Rydberg blockade on a 28-site patch of the square lattice, at detuning Δ = 1.5

28 atoms sit on a square grid of spacing 1 (dots are empty):
  .  .  .  .  .  1  .
  .  .  2  3  4  5  .
  .  6  7  8  9 10  .
  . 11 12 13 14 15 16
  . 17 18 19 20 21  .
 22 23 24 25 26 27  .
  .  .  . 28  .  .  .
A radius of 2.1 blockades 111 pairs. No such pair may be doubly excited. In units of half the Rabi frequency, H = −Σ σˣᵢ − Δk on the allowed configurations, where k counts excited atoms and Δ = 1.5. Bound the lowest energy E₀.

Bounds, including those on Hψ/ψ, ⟨k⟩ and the cliques' levels, are rounded outwards (lower ones down, upper ones up). Widths come from the printed bounds.

Keeping the blockade only inside the cliques {1,4,5}, {2,6,7,8,12}, {3,9,13}, {10,14,15,16,21}, {11,17,18,23}, {19,24,25,26,28}, {20,27}, {22} enlarges the space, which can only lower the energy. Each clique is then a superatom whose drive grows as √size, with lowest level −(1.5 + √(2.25 + 4×5))/2 > −3.109, −(1.5 + √(2.25 + 4×4))/2 > −2.887, −(1.5 + √(2.25 + 4×3))/2 > −2.638, −(1.5 + √(2.25 + 4×2))/2 > −2.351 and −(1.5 + √(2.25 + 4×1))/2 = −2, so E₀ ≥ −3×3.109 − 2.887 − 2×2.638 − 2.351 − 2 = −21.841.

Off-diagonal elements are ≤ 0, so E₀ ≥ min Hψ/ψ for any ψ > 0 (Barta). The N(k) configurations with k excitations leave at most F(k) atoms free to be excited. Take ψ = 0.79ᵏ. Then Hψ/ψ (last column) is lowest for an excited set that leaves the most free:
k | N | such a set | its free atoms | F | −k/0.79 − 1.5k − 0.79F ≥
0 | 1 | {} | {1…28} | 28 | −22.12
1 | 28 | {1} | {2,3,6,7,8,9,11…28} | 24 | −21.73
2 | 267 | {1,16} | {2,3,6,7,8,9,11,12,13,17,18,19,20,22…28} | 20 | −21.34
3 | 1102 | {1,16,22} | {2,3,6,7,8,9,11,12,13,18,19,20,25,26,27,28} | 16 | −20.94
4 | 2084 | {1,16,27,28} | {2,3,6,7,8,9,11,12,13,17,18,22,23} | 13 | −21.34
5 | 1800 | {1,16,22,27,28} | {2,3,6,7,8,9,11,12,13,18} | 10 | −21.73
6 | 686 | {1,2,9,11,16,22} | {19,25,26,27,28} | 5 | −20.55
7 | 109 | {1,2,9,11,16,22,27} | {19,28} | 2 | −20.95
8 | 6 | {1,2,9,11,16,19,22,27} | {} | 0 | −22.13
So this ψ gives E₀ ≥ −22.13. From above, ψ = 1ᵏ weights the rows by N×1ᵏ ≈ 1, 28, 267, 1102, 2084, 1800, 686, 109, 6. The unrounded weights give ⟨k⟩ ≥ 4.295, so E₀ ≤ −(1.5 + 2/1)⟨k⟩ ≤ −15.03.

Now let ψ be any function of k. Barta gives E₀ ≥ −21.17 if every ratio r(k) = ψ(k+1)/ψ(k) has F(k)r(k) ≤ 21.17 − 1.5k − k/r(k−1). Rounding each down:
  r(0) = 21.17/28 → 0.756
  r(1) = (21.17 − 1.5 − 1/0.756)/24 → 0.7644
  r(2) = (21.17 − 3 − 2/0.7644)/20 → 0.7776
  r(3) = (21.17 − 4.5 − 3/0.7776)/16 → 0.8007
  r(4) = (21.17 − 6 − 4/0.8007)/13 → 0.7826
  r(5) = (21.17 − 7.5 − 5/0.7826)/10 → 0.7281
  r(6) = (21.17 − 9 − 6/0.7281)/5 → 0.7858
  r(7) = (21.17 − 10.5 − 7/0.7858)/2 → 0.8809
and finally 21.17 − 12 − 8/0.8809 ≈ 0.088 ≥ 0. This is a tridiagonal eigenproblem with squared off-diagonals (k+1)F(k) = 28, 48, 60, 64, 65, 60, 35, 16. Rayleigh's upper bound replaces F(k) by its mean (k+1)N(k+1)/N(k), giving 28, 2²×267/28 ≈ 38.1, 3²×1102/267 ≈ 37.1, 4²×2084/1102 ≈ 30.3, 5²×1800/2084 ≈ 21.6, 6²×686/1800 ≈ 13.7, 7²×109/686 ≈ 7.79, 8²×6/109 ≈ 3.52.

Barta's and Rayleigh's bounds, each optimized separately, with parameters counted after symmetry and widths relative to the 5.0576 that driving provably gains below −12:
  ψ(k), from the two tridiagonal eigenvalues (8 parameters): [−21.1677, −15.2893], 116%
  a factor per excited atom (16 parameters, 0.1 s): [−19.8576, −16.9464], 58%
  × a function of k (23 parameters): [−18.7041, −16.9634], 34%
  × a factor per free atom (37 parameters, 0.5 s): [−17.5925, −17.0389], 11%
  × pair factors at distance 2 in the blockade graph (115 parameters, 13 s): [−17.2609, −17.0518], 4.1%
  eigenvector (all 6083 configurations): [−17.0577, −17.0576]

Eigenvectors also give E₀ ≥ −15.7088 at Δ = 1.25 and −18.5285 at 1.75. By concavity in Δ, the ground state's ⟨k⟩ lies between 4(17.0576 − 15.7088) = 5.3952 and 4(18.5285 − 17.0576) = 5.8836.